The hyperfine ground state of a trapped electron with 44 nuclei

A spin 1/2, S₁, has H = Σ A S₁·I (model values, MHz) with 8 × ¹⁹F (I = 1/2, A = 50), 12 × ³⁵Cl (I = 3/2, A = 12) and 24 × ³⁹K (I = 3/2, A = 6). Bound the lowest energy E₀.

Bounds are rounded outwards (lower ones down, upper ones up), term by term in the sums for δ. Errors come from the printed bounds.

E₀ is at least the sum of the minima of H's parts, and for spins a ≤ b a dot product lies between −a(b+1) and ab. Nucleus by nucleus, E₀ ≥ −8×50×(1/2)×(1/2 + 1) − 12×12×(1/2)×(3/2 + 1) − 24×6×(1/2)×(3/2 + 1) = −660.

Call the groups' total spins S₂ to S₄. A star of bonds has no sign problem, so by Perron–Frobenius the ground state has each at its largest size, K = 8×1/2 = 4 for S₂, 12×3/2 = 18 for S₃ and 24×3/2 = 36 for S₄. Lieb–Mattis gives its total spin, S = |4 + 18 + 36 − 1/2| = 115/2. The collinear state gives E₀ ≤ −(1/2)×(50×4 + 12×18 + 6×36) = −316, and group by group E₀ ≥ −50×(1/2)×(4 + 1) − 12×(1/2)×(18 + 1) − 6×(1/2)×(36 + 1) = −350.

Slice the couplings into nested layers, each with one coupling to a sum of spins S(…):
  38 S₁·S₂ ≥ −38×(1/2)×(4 + 1) = −95
  6 S₁·S(2,3) ≥ −6×(1/2)×(22 + 1) = −69
  6 S₁·S(2,3,4) ≥ −6×(1/2)×(58 + 1) = −177
So E₀ ≥ −341.

For spin 1/2 and A > 0 the ground state has every group up and the central spin down, mixed with single flip-flops. Its energy is −ΣAK/2 − δ, where the secular equation reads δ = Σ A²K/(2ΣAK + 2δ − A). Here 2ΣAK = 1264 and A²K = 50²×4 = 10000, 12²×18 = 2592, 6²×36 = 1296. The right side falls with δ, so upper and lower bounds alternate, starting from half the largest A:
  δ ≤ 25 gives δ ≥ 10000/1264 + 2592/1302 + 1296/1308 ≥ 7.91 + 1.99 + 0.99 = 10.89
  δ ≥ 10.89 gives δ ≤ 10000/1235.78 + 2592/1273.78 + 1296/1279.78 ≤ 8.1 + 2.04 + 1.02 = 11.16
  δ ≤ 11.16 gives δ ≥ 10000/1236.32 + 2592/1274.32 + 1296/1280.32 ≥ 8.088 + 2.034 + 1.012 = 11.134
  δ ≥ 11.134 gives δ ≤ 10000/1236.268 + 2592/1274.268 + 1296/1280.268 ≤ 8.089 + 2.035 + 1.013 = 11.137
So E₀ ≥ −(1264/4 + 11.137) = −327.137, and E₀ ≤ −327.134.

From above, couple spins of sizes a and b to c (a ⊗ b → c), step by step. In a coupled state Sᵢ acts as gᵢS(X) (projection theorem), with g = 1 at first. Joining X to Y adds the energy G times the product S(X)·S(Y), where G = Σ A gᵢgⱼ over the bonds between them:
  Align S(2,3,4) to 58: g = 2/29 for spin 4, 9/29 for spin 18 and 18/29 for spin 36.
  S₁ with S(2,3,4), 1/2 ⊗ 58 → 115/2: product (3363.75 − 0.75 − 3422)/2 = −29.5, G = 50×(2/29) + 12×(9/29) + 6×(18/29) = 316/29, energy −9322/29.
So E₀ ≤ −9322/29, with S = 115/2.

Diagonalizing 4 states certifies −327.1353 ≤ E₀ ≤ −327.1352 MHz. Measured from the upper end, and relative to the 11.1352 that it gains below the collinear state, the errors are 2989% for nuclei, 205% for groups, 125% for layers, 0.016% for δ's lower bound on E₀ and 51% for the coupled state. At total Sᶻ = 115/2, ⟨Sᶻ⟩ ≈ −0.482 for S₁, 3.987 for S₂, 17.997 for S₃ and 35.998 for S₄.